Certifying the spin gap of a C₁₂H₁₀ anion with one square and one heptagon in the Hubbard model

The neutral parent is C₁₂H₁₀, with the SMILES C=C1C=C2C=CC2=CC(=C)C1=C. Its 12 carbons, numbered in that order, have one π orbital each, and the 13 bonds are 1–2–…–10, 11–12, 2–11, 4–7 and 9–11. The Hamiltonian is H = −t Σ hᵢⱼ + U Σ nᵢ↑nᵢ↓, where hᵢⱼ = Σσ (c†ᵢσ cⱼσ + h.c.) hops along a bond. Here t = 1 and U = 1, so energies are in units of t.

For 13 π electrons in this finite lattice model, E(S) is the lowest energy with total spin S. Which spin lies lowest, and by how much?

Bounds are rounded outwards (lower ones down, upper ones up). Gaps and percentages come from the rounded numbers.

The Hückel levels are −2.414, −1.960, −1.556, −0.723, −0.506, −0.370, 0.410, 0.414, 0.878, 1.334, 2.174 and 2.318, so 13 free electrons leave an open shell, with one in the orbital at 0.410. Atom by atom, the frontier orbital is (0.35, −0.14, −0.29, 0.26, 0.45, −0.45, −0.26, 0.29, 0.14, −0.35, 0, 0) at 0.410. The table has the first four of the six possible spins.

S | multiplets | free electrons | E(S) ≤ (Lanczos vector)
1/2 | 339,768 | −14.65 | −11.376
3/2 | 283,140 | −13.86 | −10.787
5/2 | 94,380 | −12.48 | −9.688
7/2 | 13,728 | −10.42 | −8.098

The trial states suggest Δ = E(3/2) − E(1/2) ≈ 0.589, but a positive lower bound on Δ needs a lower bound on E(3/2) above −11.376. We minimize ⟨H⟩ over moments for which ⟨A†B⟩ is a positive semidefinite matrix, and verify the dual solution in interval arithmetic. The sector enters as ⟨A†Z⟩ = 0 for Z = Σnᵢ − 13 and the total Sᶻ − S and S⁺, which annihilate a multiplet's top state. Moments are averaged over the symmetry (1↔10, 2↔9, 3↔8, 4↔7, 5↔6). Rung 0 draws A and B from 1, cᵢσ, nᵢ, nᵢ↑nᵢ↓, cᵢ↑cᵢ↓ and the spins Sᵢ, and each later rung adds a family, all together with adjoints, spin-rotated images and i ↔ j.

rung | added | moments | seconds | E(1/2) ≥ | E(3/2) ≥ | Δ ≥ | Δ ≤
0 | – | 474 and 474 | 0.8 | −13.649 | −12.865 | −1.489 | 2.862
1 | nᵢ↓cᵢ↑ on the 12 atoms | 680 and 680 | 1.0 | −11.719 | −11.078 | 0.298 | 0.932
2 | Sᶻᵢcⱼ↑ + S⁻ᵢcⱼ↓ on the 13 bonds | 1532 and 1532 | 6.1 | −11.565 | −10.945 | 0.431 | 0.778
3 | Sᶻᵢcₖ↑ + S⁻ᵢcₖ↓ on the 17 pairs i, k two bonds apart | 3570 and 3570 | 52 | −11.509 | −10.900 | 0.476 | 0.722

Rung 1 is the first to prove Δ > 0, and the last bracket is 42% as wide as the expected gap. For the other spins, rung 1 without the condition on S⁺ gives E(S) ≥ −9.929 for all S ≥ 5/2. So the ground state is a doublet, and these bounds put every other spin at least 0.476 higher. The differences of each rung's two lower bounds, 0.641, 0.620 and 0.609 from rung 1 on, are only estimates. At rung 2, a rotation-invariant mixture with only ⟨S²⟩ ≥ 15/4 has 776 moments and gives E(3/2) ≥ −11.600, a loss of 0.655. Keeping Sᶻ = 3/2 but dropping the condition on S⁺ gives −10.945, with no loss at these digits.

Some uncertified moments at rung 3, beside the symmetry-averaged trial states', are:

moment | S = 1/2, optimum | S = 1/2, trial | S = 3/2, optimum | S = 3/2, trial
⟨Sᶻ₁⟩ | 0.098 | 0.127 | 0.268 | 0.279
⟨Sᶻ₂⟩ | 0.004 | 0.004 | 0.021 | 0.017
⟨Sᶻ₃⟩ | 0.029 | 0.020 | 0.085 | 0.074
⟨Sᶻ₄⟩ | 0.032 | 0.030 | 0.091 | 0.084
⟨Sᶻ₅⟩ | 0.056 | 0.011 | 0.180 | 0.194
⟨Sᶻ₁₁⟩ | 0.006 | 0.005 | 0.024 | 0.013
⟨Sᶻ₁₂⟩ | 0.055 | 0.112 | 0.186 | 0.190
⟨h₁₂⟩ | 1.409 | 1.408 | 1.174 | 1.164
⟨h₂₃⟩ | 0.987 | 0.961 | 1.097 | 1.119
⟨h₂,₁₁⟩ | 0.799 | 0.810 | 0.876 | 0.871
⟨h₃₄⟩ | 1.375 | 1.422 | 1.173 | 1.191
⟨h₄₅⟩ | 0.886 | 0.707 | 1.055 | 1.120
⟨h₄₇⟩ | 0.649 | 0.778 | 0.593 | 0.533
⟨h₅₆⟩ | 1.278 | 1.532 | 0.932 | 0.848
⟨h₁₁,₁₂⟩ | 1.531 | 1.488 | 1.331 | 1.357
electrons per orbital at −0.506 | 1.956 | 1.970 | 1.874 | 1.974
electrons per orbital at −0.370 | 1.925 | 1.961 | 1.149 | 1.016
electrons per orbital at 0.410 | 0.518 | 0.050 | 0.933 | 0.997
electrons per orbital at 0.414 | 0.586 | 1.008 | 0.949 | 0.994
electrons per orbital at 0.878 | 0.034 | 0.026 | 0.114 | 0.036

For other values of U the first rungs give these lower bounds on Δ.

U | E(1/2) ≤ | E(3/2) ≤ | difference | rung 1 | rung 2
2 | −8.557 | −8.096 | 0.461 | −0.281 | 0.075
4 | −4.048 | −3.739 | 0.309 | −1.141 | −0.446
8 | 2.358 | 2.532 | 0.174 | −1.848 | −0.871
16 | 11.960 | 12.047 | 0.087 | −2.116 | −1.016